Slowest relaxation of exchange of single quanta between equally spaced levels

N particles react by
A + C ⇌ 2B, k = 4 forward, 1 back
A + D ⇌ B + C, k = 1 forward, 1 back
A + E ⇌ B + D, k = 2 forward, 1 back
B + D ⇌ 2C, k = 1 forward, 4 back
B + E ⇌ C + D, k = 1 forward, 2 back
C + E ⇌ 2D, k = 2 forward, 1 back
at rates k·nn′/N, or k·n(n − 1)/N for like reactants. Bound the master equation's least nonzero decay rate Δ, over all compositions, as N → ∞.

All bounds are rounded outwards (lower ones down, upper ones up). The percentage width comes from the printed bounds.

Write dp/dt = −Hp/N. Detailed balance holds at A:B:C:D:E = 1:2:1:2:2, so H is similar to a sum of positive terms hᵢⱼ, one for each pair of particles. It conserves n(B) + 2n(C) + 3n(D) + 4n(E). Two particles: H = [[4,−2], [−4,2]] on AC,BB; H = [[1,−1], [−1,1]] on AD,BC; H = [[2,−1,0], [−2,2,−8], [0,−1,8]] on AE,BD,CC; H = [[1,−2], [−1,2]] on BE,CD; H = [[2,−2], [−2,2]] on CE,DD; and H = 0 on any other pair. So a pair term has norm at most 9.163.

Upper bounds. The fractions obey a′ = −4ac − ad − 2ae + b² + bc + bd, b′ = 8ac + ad + 2ae − 2b² − bc − 2bd − be + 4c² + 2cd, c′ = −4ac + ad + b² − bc + 2bd + be − 8c² − 2cd − 2ce + d², d′ = −ad + 2ae + bc − 2bd + be + 4c² − 2cd + 4ce − 2d², e′ = −2ae + bd − be + 2cd − 2ce + d². Near an equilibrium, linear observables are eigenfunctions up to an error of order 1/√N, so each nonzero eigenvalue x of the linearized dynamics is at least Δ. Among the species present, its matrix is minus the Jacobian. For absent species it is instead minus the rate matrix of one such particle in that background, which counts as lost when a reaction leaves two of them. A search for equilibria with low x gave these examples. By composition A:B:C:D:E,
1:0:0:0:0 has [[0,0,0,0,0], [0,0,0,0,0], [0,0,4,0,0], [0,0,0,1,0], [0,0,0,0,2]], x²(x − 1)(x − 2)(x − 4) = 0, so Δ ≤ 1.
0:0:0:0:1 has [[2,0,0,0,0], [0,1,0,0,0], [0,0,2,0,0], [0,0,0,0,0], [0,0,0,0,0]], x²(x − 1)(x − 2)² = 0, so Δ ≤ 1.
648:216:18:6:1 has [[80,−456,2376,432,1296], [−152,895,−5124,−252,−1080], [66,−427,3110,−1056,−180], [4,−7,−352,1140,−1584], [2,−5,−10,−264,1548]]/889, so Δ ≤ 0.8797.
1:2:1:2:2 has [[10,−7,2,−1,2], [−14,15,−18,1,0], [2,−9,30,−7,0], [−2,1,−14,15,−8], [4,0,0,−8,6]]/8, x²(16x³ − 152x² + 427x − 372) = 0, so Δ ≤ 1.887.
1:4:4:16:32 has [[96,−28,0,−3,2], [−112,84,−68,−1,2], [0,−68,168,−33,4], [−48,−4,−132,81,−22], [64,16,32,−44,14]]/57, x²(61731x³ − 479769x² + 1120582x − 797000) = 0, so Δ ≤ 1.394.

Lower bounds. H² sums products of pair terms that coincide (≥ 0), share one particle (T) or are disjoint (R ≥ 0). If T + tR ≥ κH for n particles and some fixed t, averaging over the n-subsets of N particles gives T + tR(n − 3)/(N − 3) ≥ κH(N − 2)/(n − 2). For large N the left side is at most H², so Δ ≥ κ/(n − 2). For n = 3, κ is the least generalized eigenvalue away from the zero mode. On the classes of connected states on which H acts, leaving out repeated spectra:
AAC,ABB: H = [[8,−2], [−8,2]], T = [[32,−8], [−32,8]], κ = 4
AAD,ABC,BBB: H = [[2,−1,0], [−2,5,−6], [0,−4,6]], T = [[2,−5,6], [−10,25,−30], [8,−20,24]], κ(κ − 5) = 0, κ = 0
AAE,ABD,ACC,BBC: H = [[4,−1,0,0], [−4,3,−8,−2], [0,−1,16,−2], [0,−1,−8,4]], T = [[8,−3,0,2], [−12,7,−56,6], [0,−7,160,−26], [4,3,−104,18]], 3κ³ − 38κ² + 73κ − 2 = 0, κ = 0.02780
ABE,ACD,BBD,BCC: H = [[3,−2,−2,0], [−1,7,−2,−2], [−2,−4,6,−8], [0,−1,−2,10]], T = [[6,−6,−6,12], [−3,29,−8,−14], [−6,−16,24,−40], [3,−7,−10,42]], 23κ³ − 237κ² + 750κ − 678 = 0, κ = 1.546
ACE,ADD,BBE,BCD,CCC: H = [[8,−2,−2,−1,0], [−2,4,0,−1,0], [−4,0,4,−2,0], [−2,−2,−2,5,−24], [0,0,0,−1,24]], T = [[40,−14,−10,−3,0], [−14,10,6,−5,24], [−20,12,10,−8,48], [−6,−10,−8,35,−456], [0,2,2,−19,384]], 10κ⁴ − 249κ³ + 1604κ² − 3197κ + 988 = 0, κ = 0.3758
ADE,BCE,BDD,CCD: H = [[3,−1,−2,0], [−1,4,−2,−4], [−2,−2,6,−8], [0,−1,−2,12]], T = [[6,−1,−8,12], [−1,12,−2,−36], [−8,−2,24,−56], [3,−9,−14,80]], 15κ³ − 170κ² + 523κ − 440 = 0, κ = 1.399
AEE,BDE,CCE,CDD: H = [[4,−1,0,0], [−4,3,−8,−4], [0,−1,12,−2], [0,−1,−4,6]], T = [[8,−3,0,4], [−12,8,−24,−8], [0,−3,72,−24], [4,−2,−48,28]], 4κ³ − 44κ² + 123κ − 90 = 0, κ = 1.168
CEE,DDE: H = [[4,−2], [−4,2]], T = [[8,−4], [−8,4]], κ = 2
That proves nothing.
For n = 4, t = 1, κ is the least generalized eigenvalue away from the zero mode. On the worst classes of connected states on which H acts:
AAAD,AABC,ABBB: H = [[3,−1,0], [−3,9,−6], [0,−8,6]], T + R = [[6,−10,6], [−30,82,−54], [24,−72,48]], κ² − 10κ + 8 = 0, κ = 5 − √17
AAAE,AABD,AACC,ABBC,BBBB: H = [[6,−1,0,0,0], [−6,4,−8,−2,0], [0,−1,24,−2,0], [0,−2,−16,8,−12], [0,0,0,−4,12]], T + R = [[24,−6,0,2,0], [−36,16,−112,−4,24], [0,−14,448,−50,24], [12,−4,−400,108,−168], [0,8,64,−56,120]], 2κ⁴ − 69κ³ + 682κ² − 1940κ + 504 = 0, κ = 0.2881
AABE,AACD,ABBD,ABCC,BBBC: H = [[5,−2,−2,0,0], [−1,12,−2,−2,0], [−4,−8,7,−8,−3], [0,−2,−2,18,−6], [0,0,−1,−8,9]], T + R = [[20,−12,−12,12,6], [−6,108,−20,−40,18], [−24,−80,50,−80,6], [6,−40,−20,268,−120], [4,24,2,−160,90]], 67κ⁴ − 2109κ³ + 21082κ² − 76416κ + 75904 = 0, κ = 1.576
AEEE,BDEE,CCEE,CDDE,DDDD: H = [[6,−1,0,0,0], [−6,4,−8,−4,0], [0,−1,16,−2,0], [0,−2,−8,8,−12], [0,0,0,−2,12]], T + R = [[24,−6,0,4,0], [−36,18,−48,−20,48], [0,−6,176,−36,24], [12,−10,−144,84,−192], [0,4,16,−32,120]], 5κ⁴ − 144κ³ + 1352κ² − 4640κ + 4544 = 0, κ = 1.618
BEEE,CDEE,DDDE: H = [[3,−2,0], [−3,6,−6], [0,−4,6]], T + R = [[6,−12,12], [−18,44,−48], [12,−32,36]], κ² − 8κ + 4 = 0, κ = 4 − 2√3
So Δ ≥ 0.144.

Lower bounds on Δ as n grows. Knabe's version uses only the n-particle gap ε and the pair term's norm, and the other columns are κ/(n − 2):
n | largest matrix | gap ε of H ≥ | Knabe (ε − 9.163)/(n − 2) | t = 0 | t = 1 | t = 100 | seconds
3 | 5 | 2.468 | none | none | none | none | 0.03
4 | 8 | 3.255 | none | 0.143 | 0.144 | 0.145 | 0.1
5 | 12 | 4.134 | none | 0.321 | 0.326 | 0.337 | 0.1
7 | 24 | 5.692 | none | 0.516 | 0.537 | 0.557 | 0.2
10 | 55 | 8.263 | none | 0.623 | 0.637 | 0.656 | 0.4
15 | 150 | 12.51 | 0.257 | 0.707 | 0.721 | 0.730 | 2

So 0.730 ≤ Δ ≤ 0.8797, a width of 17% of the upper bound. A worst state (uncertified) at n = 15, t = 100 has mean composition 1:5:<1:9:85%, against 73:24:2:1:<1% for the best equilibrium above.